Extinction rate of a population with double branching, pair reproduction and death by crowding

Each site of an infinite chain is empty (0) or holds a particle (1). Strings of adjacent sites change as follows:
1 → 0 at rate 1
010 → 111 at rate 0.25
110 → 111 and 011 → 111 at rate 1 each
111 → 101 at rate 0.25
Bound the gap α above the empty state: the supremum of the rates at which the mean particle number decays exponentially from every finite start.

Bounds are rounded outwards (lower ones down, upper ones up). The percentage width comes from the printed bounds.

Let [w] count the occurrences of a pattern w, with * for any site, and let a prime denote the expected rate of change. Empty sites can be eliminated, as in [10] = [1] − [11]. Then
[1]′ = −0.5[1] + [11] − 1.75[111]
[11]′ = 0.5[1] − [11] + 0.5[1*1] − 2.5[111] + 0.75[1*11] + 0.75[11*1] − 1.5[1111]
[111]′ = 0.25[1] + 1.5[11] + 0.5[1*1] − 5.5[111] + [1*11] + [11*1] − 2.5[1111] + 1.5[11*11] − 1.5[11111]

Lower bounds. These equations need not close. It is enough to find a combination F, at least a multiple of the particle number, with F′ ≤ −γF in every finite configuration; then α ≥ γ.
- F = [1] has F′ = −0.5[1] + [11] − 1.75[111]. On the configurations 1, 11, 101, 111, 1001, 1011, 1101, 1111, −F′/F is 0.50, 0, 0.50, 0.42, 0.50, 0.17, 0.17, 0.63. In general −F′ = 0.5[010] + 1.25[111] ≥ 0, which does not show decay.
- F = 10[1] + 4[11] − 5[111] = 9[1] + [01] + 5[011] has F′ = −4.25[1] − 1.5[11] − 0.5[1*1] − 2[1*11] − 2[11*1] + 6.5[1111] − 7.5[11*11] + 7.5[11111]. On the configurations 1, 11, 101, 111, 1001, 1011, 1101, 1111, −F′/F is 0.43, 0.42, 0.45, 0.49, 0.43, 0.49, 0.49, 0.48. In general −F′ − 0.41F = 0.06[1] + 0.04[01] + 0.55[101] + 0.05[0010] + 2.5[0111] + 1.95[1011] + 2[1101] + 7.5[11011] ≥ 0, so α ≥ 0.41.

Upper bounds. Ending the process once its particles span more than 3 sites only speeds the decay. The shapes 1, 11, 101, 111 then have the generator G = [[−1.25,0,0,0.25], [2,−4,0,2], [2,0,−2.5,0], [0,2,1.25,−5.25]]. The vector f = (3, 4, 4, 3) has −Gf = (3, 4, 4, 2.75) ≤ 1.00f, so α ≤ 1.00. Widths 2, 4, 6, 9, 12 with f optimized give 1.26, 0.817, 0.606, 0.503, 0.4784 (the last in 4 s).

An F with F′ ≥ −γF likewise gives α ≤ γ. Linear programs over the patterns up to each length, verified in integers, give:
length | α ≥ | α ≤ | seconds
1 | none | 1.25 | 0.2
2 | none | 0.776 | 0.2
3 | 0.424 | 0.605 | 0.2
4 | 0.461 | 0.546 | 0.2
5 | 0.4688 | 0.510 | 0.3
6 | 0.4706 | 0.493 | 0.6
8 | 0.4712 | 0.4784 | 10

So 0.4712 ≤ α ≤ 0.4784, a width of 1.5% of the upper bound. Of the lengths tried, 3 is the first to prove exponential extinction.